The low levels of He₄H⁸⁺ as a piece of the simple cubic lattice

Nuclei 1–5, of charges 2, 1, 2, 2, 2, are fixed at (0,0,0), (0,0,1), (0,1,1), (1,0,0) and (1,1,1). An electron in ℝ³, at distances r₁, …, r₅ from them, has H = −½Δ − 2/r₁ − 1/r₂ − 2/r₃ − 2/r₄ − 2/r₅ in atomic units. Which levels lie below −4.805, and in what order?

Bounds are rounded outwards (lower ones down, upper ones up). Gaps come from the printed bounds.

The point group Cs makes the sites within {1,3} and {4,5} equivalent. Its 2 symmetry sectors are named here by a function that belongs to each, about the centroid, (s) being the invariant one. The second level of (s) is called 2(s). One s orbital on each of the 5 sites spans 3×(s) and 2×(y+z), and the 15 p orbitals span 8×(s) and 7×(y+z).

The table gives the distances Rᵢⱼ and, from their unrounded values, the potential of the other charges Zⱼ and ⟨H⟩ (rounded up) in each nucleus's own 1s orbital.
site | to 1 | to 2 | to 3 | to 4 | to 5 | Σ Zⱼ/Rᵢⱼ | 1s energy
1 | 0 | 1 | 1.41 | 1 | 1.73 | 5.57 | −7.38
2 | 1 | 0 | 1 | 1.41 | 1.41 | 6.83 | −5.84
4 | 1 | 1.41 | 1.73 | 0 | 1.41 | 5.28 | −7.13

By Birman–Schwinger, the levels below −(3.1)²/2 are as many as the eigenvalues above 3.1 of Σ ZᵢPᵢₙ/n, where Zᵢ is site i's charge and Pᵢₙ projects on its shell n of Sturmians (hydrogen orbitals with exponent 3.1) in the inner product of −½Δ + 4.805. Past shell N, replacing 1/n by 0 can only lower that count, and by 1/(N+1) only raise it. The larger count is finite once 9/(N+1) < 3.1, from N = 2 on. Interval arithmetic gives these numbers of levels in each sector, and of states in all:
N | (s) | (y+z) | states | time
2 | 1–12 | 0–9 | 1–21 | 20 ms
3 | 2–4 | 1–2 | 3–6 | 20 ms
4 | 3 | 1–2 | 4–5 | 40 ms
6 | 3 | 2 | 5 | 0.1 s
So exactly 5 states, not counting spin, lie below −4.805.

Moving the exponent from 3.1 until a count changes encloses each level E.
level | N=4 (0.2 s) | N=6 (0.4 s) | N=10 (5.7 s) | functions | last gap/(−E)
1(s) | [−8.68, −8.24] | [−8.58, −8.46] | [−8.547, −8.519] | 990 | 0.3%
2(s) | [−6.78, −5.93] | [−6.55, −6.34] | [−6.491, −6.447] | 990 | 0.7%
3(s) | [−5.49, −5.11] | [−5.410, −5.344] | [−5.394, −5.383] | 990 | 0.2%
1(y+z) | [−7.57, −6.61] | [−7.38, −7.16] | [−7.316, −7.264] | 935 | 0.7%
2(y+z) | [−5.90, −3.93] | [−5.47, −5.03] | [−5.346, −5.255] | 935 | 2%
Of 6 pairs of levels in different sectors, these columns order 4, 5 and 6. N = 10 proves 1(s) < 1(y+z) < 2(s) < 3(s) < 2(y+z).

The first excitation, to 1(y+z), costs between 1.20 and 1.29.

With all lengths times 2, N = 10 gives 1(s) in [−5.11, −4.99], 1(y+z) in [−4.95, −4.79], 2(s) in [−4.64, −4.46], 3(s) in [−3.767, −3.701] and 2(y+z) in [−4.54, −4.32]. So on the way 3(s) crosses 2(y+z).